Moment hierarchy for the spin-1/2 Heisenberg model on the pendant-spin star lattice, J = (1, 1, 1)

Spins 1/2 sit on the infinite star lattice with one extra site hanging from every site. Its 2D cell has twelve sites (A1 to A6, B1 to B6), and A6(0,−1) is A6 shifted by (0,−1) cells. Each cell's 15 bonds form three symmetry classes:
class 1, J₁ = 1: A1–A2, A1–A4, A2–A4, A3–A5, A3–A6, A5–A6 (making triangles)
class 2, J₂ = 1: A1–A6(0,−1), A2–A3, A4–A5(−1,0) (making dimers)
class 3, J₃ = 1: A1–B3, A2–B1, A3–B2, A4–B4, A5–B5, A6–B6 (to the pendant sites, making dimers)
H = Σ J Sᵢ·Sⱼ counts each bond once, with ħ = 1. Bound the ground-state energy per site, e.

Bounds and proved ranges are rounded outwards (lower ends down, upper ends up), and a tiny safety margin can shift even round values. Gaps and percentages come from the printed numbers.

Let c₁, c₂, c₃ be the means of ⟨S·S⟩ over each class. Then e = 0.5 c₁ + 0.25 c₂ + 0.5 c₃. Squares give a first bound. Their four-spin terms cancel by S×S = iS, and an unbonded pair is given its extreme S·S.
Let S be A1's spin, and L₁ the sum over A2, A4, L₂ the spin of A6(0,−1) and L₃ the spin of B3. For U = −1.84 S − 0.21 L₁ − 0.23 L₂ − 0.48 L₃ + iS×(0.41 L₁ + 0.47 L₂ + L₃) and V = 0.92 + S·(0.41 L₁ + 0.47 L₂ + L₃),
  0 ≤ U†·U + V² = 3.3856 + 2.6957 S·L₁ + 3.0037 S·L₂ + 5.3264 S·L₃ + 0.170175 L₁² + 0.38565 L₁·L₂ + 0.8166 L₁·L₃ + 0.218575 L₂² + 0.9258 L₂·L₃ + 0.9804 L₃².
On average S·L₁ = 2c₁, S·L₂ = c₂, S·L₃ = c₃, L₁² = 1.5 + 2c₁, L₁·L₂ ≤ 0.5, L₁·L₃ ≤ 0.5, L₂² = 0.75, L₂·L₃ ≤ 0.25 and L₃² = 0.75, so 5.73175 c₁ + 3.0037 c₂ + 5.3264 c₃ ≥ −859627/160000.
Multiplying by 0.08723 gives e ≥ −0.46866 + R, with the remainder R = 0.00002 c₁ − 0.01202 c₂ + 0.03538 c₃ (rounded away from zero). Since c₁ ≥ −3/4, c₂ ≤ 1/4 and c₃ ≥ −3/4, R ≥ −0.02956. So e ≥ −0.4983.

Any state bounds e from above. These repeat a unit along the given cell vectors, perhaps with commuting or disjoint gates on top, so that interval arithmetic can evaluate them on the infinite lattice.
optimized unit | repeated by | e ≤
twelve unentangled spins | (1,0) (0,1) | −0.25 + 10⁻⁶
twelve spins with 15 commuting gates exp(−iθSᶻSᶻ), one a bond, in local axes | (1,0) (0,1) | −0.3900
one 12-site cluster | (1,0) (0,1) | −0.4250
one 12-site cluster joined by two 4-site gates | (1,0) (0,1) | −0.4397

The matrix ⟨P†Q⟩ over any list of operators is positive semidefinite in every state. A ground state averaged over symmetries keeps its energy, so entries can be equated under translations and 12 point operations, and many vanish or coincide by spin symmetries and time reversal. Optimizing over the remaining entries, or moments, is a semidefinite program, whose dual certificate is verified in interval arithmetic. Lists are centred on A1 and B1, with 1 included, and reach is the sum of an operator's sites' distances from the centre, in bonds. For example, with A1, A2, A6(0,−1) as sites 0 to 2, the matrix's real part, summed over components, includes
P \ Q | S₀ | S₁ | S₂ | iS₀×S₁ | iS₀×S₂
S₀ | 3/4 | c₁ | c₂ | −c₁ | −c₂
S₁ | c₁ | 3/4 | ⟨S₁·S₂⟩ | c₁ | 0
S₂ | c₂ | ⟨S₁·S₂⟩ | 3/4 | 0 | c₂
iS₀×S₁ | −c₁ | c₁ | 0 | 3/8 − (1/2)c₁ | (1/2)⟨S₁·S₂⟩
iS₀×S₂ | −c₂ | 0 | c₂ | (1/2)⟨S₁·S₂⟩ | 3/8 − (1/2)c₂

rung | operators added (how many at each centre) | moments | e ≥ | relative gap to −0.4397 | uncertified c₁, c₂, c₃ | seconds
1 | Sᵢ to reach 1 (5+2) | 6 | −0.7501 | 71% | −0.38, −0.75, −0.75 | <0.1
2 | Sᵢ to reach 5 (56+36) | 124 | −0.7501 | 71% | −0.38, −0.75, −0.75 | <0.1
3 | Sᵢ·Sⱼ on bonds to reach 9 (61+39) | 286 | −0.5514 | 25% | −0.25, −0.47, −0.62 | 0.2
4 | Sᵢ×Sⱼ on bonds to reach 8 (41+25) | 487 | −0.4479 | 1.9% | −0.16, −0.25, −0.61 | 0.4
5 | rank-2 SᵢSⱼ on bonds to reach 8 (41+25) | 487 | −0.4479 | 1.9% | −0.16, −0.25, −0.61 | 0.3
6 | products of spins two steps apart to reach 3 (48+9) | 972 | −0.4471 | 1.7% | −0.16, −0.24, −0.61 | 1
7 | three-spin products to reach 3 (52+12) | 1392 | −0.4432 | 0.80% | −0.14, −0.23, −0.63 | 3
8 | Sᵢ·Sⱼ on bonds to reach 12 (98+65); Sᵢ×Sⱼ on bonds to reach 12 (98+65); rank-2 SᵢSⱼ on bonds to reach 12 (98+65); products of spins two steps apart to reach 5 (102+48); three-spin products to reach 7 (144+68) | 4400 | −0.4428 | 0.71% | −0.14, −0.23, −0.63 | 40
Rank 2 is the symmetric traceless part of the tensor product, and pairs two steps apart get all three products. Three-spin products live on connected triples, as Sᵢ(Sⱼ·Sₖ) and Sᵢ·(Sⱼ×Sₖ). The levels of a two-arm star require c₂ + c₃ ≥ −1, but rungs 1, 2 and 3 have −1.50, −1.50 and −1.09. Rung 4 has −0.86.

Starting from rung 7's −0.4432, each group of operators is either dropped or extended by one shell, and the extensions' gains were used to choose rung 8:
operators | e ≥ if dropped | next reach (how many) | moments | e ≥ if extended
Sᵢ | −0.4446 | 6 (82+56) | 1669 | −0.4432
Sᵢ·Sⱼ on bonds | −0.4433 | 10 (65+41) | 1407 | −0.4432
Sᵢ×Sⱼ on bonds | −0.4453 | 9 (61+39) | 1637 | −0.4430
rank-2 SᵢSⱼ on bonds | −0.4432 | 9 (61+39) | 1637 | −0.4432
products of spins two steps apart | −0.4435 | 4 (90+36) | 1747 | −0.4431
three-spin products | −0.4471 | 4 (68+12) | 1557 | −0.4430
Dropping three-spin products costs most, 0.0039 or 111% of that rung's gap. Adding Sᵢ·Sⱼ on bonds gained 0.1987 at first, but only 0.0001 of that is lost by dropping them now.

Rung 8 raises the −0.4983 worked out above to −0.4428, with a separate certificate that isn't printed. So −0.4428 ≤ e ≤ −0.4397, which is 0.1897 to 0.1928 below the unentangled state's −0.25. Diagonalizing 12 sites with periods (1,0) (0,1) gives an uncertified −0.4448, which the lower bound rules out for the infinite lattice. Minimizing and maximizing a mean under rung 7 and e ≤ −0.4397 bounds it too.
symmetry-averaged mean | rung 8, uncertified | best trial state | proved range
c₁ | −0.142 | −0.133 | −0.177 to −0.104
c₂ | −0.226 | −0.201 | −0.315 to −0.143
c₃ | −0.631 | −0.646 | −0.676 to −0.571
S·S on A1–B1 (2 steps) | 0.111 | not run | 0.085 to 0.129
S·S on A1–B6(0,−1) (2 steps) | 0.171 | not run | 0.118 to 0.214
S·S on A1–B2 (3 steps) | −0.048 | not run | −0.097 to −0.006
S·S on A1–B2(0,−1) (3 steps) | −0.049 | not run | not run
S·S on A1–B5 (4 steps) | 0.013 | not run | not run

At other values of the spin S, rung 7 and a state with commuting gates, its repeating unit and angles chosen afresh for each row, give these bounds, beside the rung's uncertified means, all divided by S²:
S | e/S² ≥ | e/S² ≤ | relative gap | c₁ | c₂ | c₃ | S·S on A1–B1
1 | −1.3563 | −1.2337 | 9.9% | −0.57 | −1.08 | −1.60 | 0.48
3/2 | −1.2293 | −1.1501 | 6.9% | −0.55 | −1.07 | −1.37 | 0.49
2 | −1.1686 | −1.1106 | 5.2% | −0.54 | −1.06 | −1.26 | 0.49
5/2 | −1.1331 | −1.0876 | 4.2% | −0.53 | −1.05 | −1.21 | 0.49
3 | −1.1099 | −1.0725 | 3.5% | −0.53 | −1.04 | −1.17 | 0.49